Proving Temple's hypothesis for ¹Σ⁺, ³Σ⁺ and ³Π in Li₂He₂⁸⁺ (line with spacings R, 2R and R, R = 1 bohr)

Two electrons move in the continuum around fixed nuclei: Li(1), Li(2), He(1) and He(2) lie on a line in that order, with spacings R, 2R and R, where R = 1. In atomic units Ĥ = h₁ + h₂ + 1/r₁₂, with h = −∇²/2 − 3/r_Li(1) − 3/r_Li(2) − 2/r_He(1) − 2/r_He(2). Energies omit the nuclear repulsion, 4/1 + 9/1 + 6/2 + 2·6/3 + 6/4 = 21.5. The point group is C∞v, of whose rotations about the z axis only multiples of 45° are used to sort the states. In each of the sectors ¹Σ⁺ (totally symmetric), ³Σ⁺ and ³Π (transforming like x), the levels are E₀ ≤ E₁ ≤ …, with each multiplet counted once. How much repulsion must a bound on E₁ keep for Temple's inequality to bound E₀?

Bounds are rounded outwards (lower ones and ρ down, upper ones up). Gaps and widths come from the printed numbers, and the gaps are rounded up.

For a normalized ψ of K symmetrized correlated Gaussians, λ = ⟨Ĥ⟩ is an upper bound and r = (Ĥ − λ)ψ is the residual. If λ < ρ ≤ E₁, then (Ĥ − E₀)(Ĥ − ρ) ≥ 0, which gives Temple's E₀ ≥ λ − ‖r‖²/(ρ − λ). Even with half its kinetic energy, h is certified to stay above −17. So with T the electrons' kinetic energy and any s > 0, Ĥ + c ≥ (T + s)/2 for c = 34 + s/2. Dividing the product by Ĥ + c discounts the residual's short wavelengths, and gives the weighted bound E₀ ≥ λ − μ(ρ + c)/(ρ − λ) for a certified μ ≥ 2⟨r|(T + s)⁻¹|r⟩. Both norms are rounded up far enough to cover the rounding of λ.

The states of h below −2.73 are counted by the eigenvalues above 1 of its Birman–Schwinger kernel. Expanding that in 1540 Sturmians, with a bound on the rest, shows that eigenvalue number 19 is at most 0.983, so there are only 18: 8×σ + 4×π + δ. Gaussian orbitals |i⟩ approximate those, and 3×σ + π more, marked °, allow for correlation. Bounds on their residuals prove h ≥ Σ eᵢ|i⟩⟨i| − 2.73(1 − P), where P projects on all 23. These are the main ones used below, with their radius about the centre of charge, their mean inverse distance from each kind of centre (which shows where they sit) and their e:

orbital | √⟨r²⟩ | ⟨1/r_Li(1)⟩ | ⟨1/r_Li(2)⟩ | ⟨1/r_He(1)⟩ | ⟨1/r_He(2)⟩ | e
1σ | 1.25 | 1.81 | 2.35 | 0.43 | 0.30 | −9.634
2σ | 1.49 | 2.36 | 1.86 | 0.42 | 0.29 | −7.745
3σ | 1.72 | 0.33 | 0.48 | 1.97 | 1.36 | −6.606
4σ | 1.86 | 0.40 | 0.64 | 1.02 | 1.42 | −5.005
1π | 1.5 | 0.90 | 1.04 | 0.43 | 0.31 | −4.875
5σ | 1.9 | 0.59 | 0.82 | 0.82 | 0.68 | −4.168
2π | 1.9 | 0.48 | 0.55 | 0.76 | 0.58 | −3.892
6σ | 1.8 | 0.89 | 0.84 | 0.67 | 0.49 | −3.698
7σ | 2.5 | 0.82 | 0.65 | 0.41 | 0.30 | −3.423
3π | 2.2 | 0.60 | 0.61 | 0.57 | 0.52 | −3.279
8σ | 2.5 | 0.42 | 0.55 | 0.56 | 0.57 | −3.031
4π | 2.6 | 0.49 | 0.58 | 0.38 | 0.32 | −2.818
5π° | 2.0 | 0.98 | 1.21 | 0.39 | 0.30 | −1.444

Without repulsion a configuration has its bare energy, the sum of its e. A state with an electron outside P is only known to lie above −9.634 − 2.73 = −12.364, a ceiling on every bound from these orbitals. Bazley's projection restores part of the repulsion: by Cauchy–Schwarz, 1/r₁₂ is at least the operator that is (Q r₁₂ Q)⁻¹ on a set Q of configurations and 0 elsewhere, so that replacement lowers every level. A bound is set either by an eigenvalue of the matrix inside Q or by something left outside. Q starts from the lowest two configurations. Each later step adds the lowest one outside if that holds the bound down, and otherwise the one that gains most at that step. The first few give a certificate: with their bare energies D on a diagonal and a rounded matrix M ≥ Q r₁₂ Q, completing squares in D + M⁻¹ − x leaves as many negative ones as there are eigenvalues below x. That is done with the exact M⁻¹ and shown rounded, without terms under 0.0005, and rounding M and x can leave it a little below the table's row for the same configurations. The conclusions use each table's last row, and not these short certificates. Each table also shows how far below λ the two bounds on E₀ fall with that ρ, rounded up.

¹Σ⁺ has 11·12/2 (σ⊗σ) + 5·6/2 (π⊗π) + 1·2/2 (δ⊗δ) = 82 configurations. With K = 256 (28 s), λ = −17.7649001, ‖r‖² = 0.536, s = 10, c = 39 and μ = 7.99×10⁻⁶.

added to Q | its bare energy | ρ set by | ρ | ρ − λ | Temple gap | weighted gap
nothing |  | 1σ 2σ | −17.379 | 0.3859001 | 1.39 | 0.0004477
(1σ)² | −9.634 − 9.634 = −19.268 | 1σ 2σ | −17.379 | 0.3859001 | 1.39 | 0.0004477
1σ 2σ | −9.634 − 7.745 = −17.379 | 1σ 3σ | −16.240 | 1.5249001 | 0.352 | 0.0001193
1σ 3σ | −9.634 − 6.606 = −16.240 | Q's matrix | −15.978 | 1.7869001 | 0.300 | 0.0001030
1σ 7σ | −9.634 − 3.423 = −13.057 | Q's matrix | −15.963 | 1.8019001 | 0.298 | 0.0001022
2σ 6σ | −7.745 − 3.698 = −11.443 | Q's matrix | −15.954 | 1.8109001 | 0.296 | 0.0001017
2σ 5σ | −7.745 − 4.168 = −11.913 | Q's matrix | −15.949 | 1.8159001 | 0.296 | 0.0001015
all 82 |  | Q's matrix | −15.909 | 1.8559001 | 0.289 | 0.0000995

Dropping the repulsion already gives ρ > λ. For the first three, with x = −15.981:

rows of M | rows of M⁻¹, to four decimals | diagonal of D + M⁻¹ − x
0.825  −0.055  −0.045 | 1.2200  0.0980  0.0241 | −2.0670
−0.055  0.710  −0.104 | 0.0980  1.4243  0.0565 | 0.0263
−0.045  −0.104  2.701 | 0.0241  0.0565  0.3728 | 0.1138

The quadratic form is about −2.067(v₁ − 0.047v₂ − 0.012v₃)² + 0.114(v₃ + 0.505v₂)² + 0.0019v₂². Outside Q nothing is below (2σ)² at −15.490, so E₁ ≥ −15.981, against the table's −15.978.

³Σ⁺ has 11·10/2 (σ⊗σ) + 5·4/2 (π⊗π) = 65 configurations. With K = 256 (26 s), λ = −16.419463, ‖r‖² = 0.621, s = 10, c = 39 and μ = 1.35×10⁻⁵.

added to Q | its bare energy | ρ set by | ρ | ρ − λ | Temple gap | weighted gap
nothing |  | 1σ 3σ | −16.240 | 0.179463 | 3.47 | 0.001713
1σ 2σ | −9.634 − 7.745 = −17.379 | 1σ 3σ | −16.240 | 0.179463 | 3.47 | 0.001713
1σ 3σ | −9.634 − 6.606 = −16.240 | Q's matrix | −15.869 | 0.550463 | 1.13 | 0.000568
1σ 4σ | −9.634 − 5.005 = −14.639 | Q's matrix | −15.858 | 0.561463 | 1.11 | 0.000557
2σ 3σ | −7.745 − 6.606 = −14.351 | Q's matrix | −15.850 | 0.569463 | 1.10 | 0.000549
1σ 8σ | −9.634 − 3.031 = −12.665 | Q's matrix | −15.849 | 0.570463 | 1.09 | 0.000548
2σ 5σ | −7.745 − 4.168 = −11.913 | Q's matrix | −15.849 | 0.570463 | 1.09 | 0.000548
all 65 |  | Q's matrix | −15.847 | 0.572463 | 1.09 | 0.000547

Dropping the repulsion already gives ρ > λ. For the first three, with x = −15.858:

rows of M | rows of M⁻¹, to four decimals | diagonal of D + M⁻¹ − x
1.176  −0.087  −0.060 | 0.8541  0.0323  0.0261 | −0.6669
−0.087  2.704  −0.500 | 0.0323  0.3848  0.0752 | 0.0028
−0.060  −0.500  2.583 | 0.0261  0.0752  0.4023 | 1.6213

The quadratic form is about 1.621(v₃ + 0.016v₁ + 0.046v₂)² − 0.667(v₁ − 0.047v₂)² + 0.0007v₂². Outside Q nothing is below 2σ 3σ at −14.351, so E₁ ≥ −15.858.

³Π has 11·5 (σ⊗π) + 5·1 (π⊗δ) = 60 configurations. With K = 256 (45 s), λ = −13.65969, ‖r‖² = 0.669, s = 10, c = 39 and μ = 9.94×10⁻⁵. This ψ also reaches ³Φ, which Bazley's bound puts above −12.364.

added to Q | its bare energy | ρ set by | ρ | ρ − λ | Temple gap | weighted gap
nothing |  | 1σ 2π | −13.526 | 0.13369 | 5.01 | 0.01895
1σ 1π | −9.634 − 4.875 = −14.509 | 1σ 2π | −13.526 | 0.13369 | 5.01 | 0.01895
1σ 2π | −9.634 − 3.892 = −13.526 | Q's matrix | −13.092 | 0.56769 | 1.18 | 0.00454
1σ 3π | −9.634 − 3.279 = −12.913 | Q's matrix | −13.084 | 0.57569 | 1.17 | 0.00448
2σ 2π | −7.745 − 3.892 = −11.637 | Q's matrix | −13.080 | 0.57969 | 1.16 | 0.00445
1σ 5π° | −9.634 − 1.444 = −11.078 | Q's matrix | −13.078 | 0.58169 | 1.16 | 0.00443
1σ 4π | −9.634 − 2.818 = −12.452 | Q's matrix | −13.075 | 0.58469 | 1.15 | 0.00441
all 60 |  | Q's matrix | −13.070 | 0.58969 | 1.14 | 0.00438

Dropping the repulsion already gives ρ > λ. For the first three, with x = −13.085:

rows of M | rows of M⁻¹, to four decimals | diagonal of D + M⁻¹ − x
1.336  −0.200  0.061 | 0.7581  0.0631  −0.0035 | −0.6659
−0.200  2.368  −0.608 | 0.0631  0.4588  0.1212 | 0.0178
0.061  −0.608  2.269 | −0.0035  0.1212  0.4733 | 0.6453

The quadratic form is about −0.666(v₁ − 0.095v₂ + 0.005v₃)² + 0.645(v₃ + 0.187v₂)² + 0.0011v₂². Outside Q nothing is below 2σ 1π at −12.620, so E₁ ≥ −13.085, against the table's −13.084.

Below, E₀ is enclosed by λ and the smallest gap. Separate Ritz calculations bound E₁ from above. The width of E₀'s enclosure is given relative to the ionization energy (the ion's ground energy, from a separate trial function, less this level's upper bound: −9.627 + 17.764 = 8.137 for ¹Σ⁺, −9.627 + 16.419 = 6.792 for ³Σ⁺, −9.627 + 13.659 = 4.032 for ³Π).

sector | leading configurations of E₀ → E₁ (uncertified) | E₀ | width | E₁ | E₁ − E₀
¹Σ⁺ | (1σ)² (97%) → 1σ 3σ (91%) | [−17.7649996, −17.7649001] | 0.0012% | [−15.909, −15.855] | [1.855, 1.910]
³Σ⁺ | 1σ 2σ (99%) → 1σ 3σ (99%) | [−16.420010, −16.419463] | 0.0081% | [−15.847, −15.826] | [0.572, 0.595]
³Π | 1σ 1π (97%) → 1σ 2π (93%) | [−13.66407, −13.65969] | 0.11% | [−13.07, −13.037] | [0.589, 0.628]

The second Ritz value of ψ's Gaussians, −15.827 in ¹Σ⁺, is above E₁ and would be a false ρ. The lowest triplet is ³Σ⁺, as the same methods give ³Π ≥ −13.66407 and at least −12.364 in every other sector.